Certified correlations of the spin-½ XY J₁–J₃ chain with a field along z

Each site n ∈ ℤ has a spin Sₙ of length ½ (ħ = 1), and

H = Σₙ [−SˣₙSˣₙ₊₁ − 0.25 SʸₙSʸₙ₊₁ + SˣₙSˣₙ₊₃ + 0.25 SʸₙSʸₙ₊₃ − 0.5 Sᶻₙ].

Bound the mean of O = SʸₙSʸₙ₊₁, averaged over n, in every ground state, and then other correlations.

Bounds are rounded outwards (lower ones down, upper ones up). Widths come from the printed bounds.

The spectrum of O runs from −0.25 to 0.25. A matrix-product state of bond dimension χ = 48 has energy at most U = −0.3853 per site. A ground state of H is a trial state for H + tΣₙO, so if that operator's energy is at least L(t), then t⟨O⟩ ≥ L(t) − U.

For t = 0.25, that operator is the sum of the translates of

K = −0.35 Sˣ₁Sˣ₂ − 0.3 Sˣ₂Sˣ₃ − 0.35 Sˣ₃Sˣ₄ + Sˣ₁Sˣ₄ + 0.25 Sʸ₁Sʸ₄ − 0.25 Sᶻ₁ − 0.25 Sᶻ₄.

The sectors of K begin at −0.398 for even parity under Π(−1)^(s − m) and −0.398 for odd. So ⟨O⟩ ≥ (−0.398 + 0.3853)/0.25 ≥ −0.051.

For t = −1, take

K = −0.348 Sˣ₁Sˣ₂ − 0.304 Sˣ₂Sˣ₃ − 0.348 Sˣ₃Sˣ₄ − 0.468 Sʸ₁Sʸ₂ − 0.314 Sʸ₂Sʸ₃ − 0.468 Sʸ₃Sʸ₄ + Sˣ₁Sˣ₄ + 0.25 Sʸ₁Sʸ₄ − 0.176 Sᶻ₁ − 0.074 Sᶻ₂ − 0.074 Sᶻ₃ − 0.176 Sᶻ₄.

The sectors of K begin at −0.4811 for even parity and −0.4810 for odd. So ⟨O⟩ ≤ (−0.482 + 0.3853)/(−1) ≤ 0.097.

Averaged over translations, any state's density matrix on S₁…S₇ has equal marginals on its first and last six spins. Minimizing the energy over all such matrices, at round values of t picked with hindsight from the optimization below, gives:

t | L(t) | ⟨O⟩
−1 | −0.428 | ≤ 0.043
−0.5 | −0.401 | ≤ 0.032
−0.2 | −0.3917 | ≤ 0.032
0.1 | −0.3873 | ≥ −0.020
0.2 | −0.3877 | ≥ −0.012
0.5 | −0.401 | ≥ −0.032

With t optimized for each side, and shown rounded, the interval closes as follows. Each row rests on separate certificates, which are not printed. Widths are fractions of the operator's spectral range.

cluster | L(0) | best t (lower, upper) | ⟨O⟩ | width | time
S₁…S₄ | −0.403 | 0.25, −0.77 | −0.034 to 0.092 | 25% | 0.06 s
S₁…S₅ | −0.3943 | 0.21, −0.60 | −0.025 to 0.053 | 16% | 0.09 s
S₁…S₆ | −0.3924 | 0.209, −0.57 | −0.023 to 0.050 | 15% | 0.2 s
S₁…S₇ | −0.3882 | 0.187, −0.34 | −0.012 to 0.030 | 8.4% | 1 s

Without any U, S₁…S₇ allows −0.25 to 0.25; with U = −0.38468 (χ = 1), −0.015 to 0.031.

The same method bounds other means. The last two columns, from the density matrix that gives L(0) and from the trial state, are uncertified.

operator | spectral range | proved on S₁…S₇ | width | at L(0) | trial state
SˣₙSˣₙ₊₁ | 0.5 | 0.070 to 0.090 | 4.0% | 0.078 | 0.077
SʸₙSʸₙ₊₁ | 0.5 | −0.012 to 0.030 | 8.4% | 0.013 | 0.006
SˣₙSˣₙ₊₃ | 0.5 | −0.230 to −0.168 | 12% | −0.207 | −0.207
SʸₙSʸₙ₊₃ | 0.5 | −0.094 to 0.043 | 27% | −0.042 | −0.006
Sᶻₙ | 1 | 0.114 to 0.275 | 16% | 0.178 | 0.196
SᶻₙSᶻₙ₊₁ | 0.5 | −0.005 to 0.066 | 14% | 0.022 | 0.033
SˣₙSˣₙ₊₂ | 0.5 | −0.082 to −0.049 | 6.6% | −0.073 | −0.077
SᶻₙSᶻₙ₊₂ | 0.5 | 0.003 to 0.065 | 12% | 0.028 | 0.037
SʸₙSʸₙ₊₂ | 0.5 | −0.026 to 0.016 | 8.4% | −0.007 | −0.001

The signs of ⟨SʸₙSʸₙ₊₁⟩, ⟨SʸₙSʸₙ₊₃⟩, ⟨SᶻₙSᶻₙ₊₁⟩ and ⟨SʸₙSʸₙ₊₂⟩ stay open.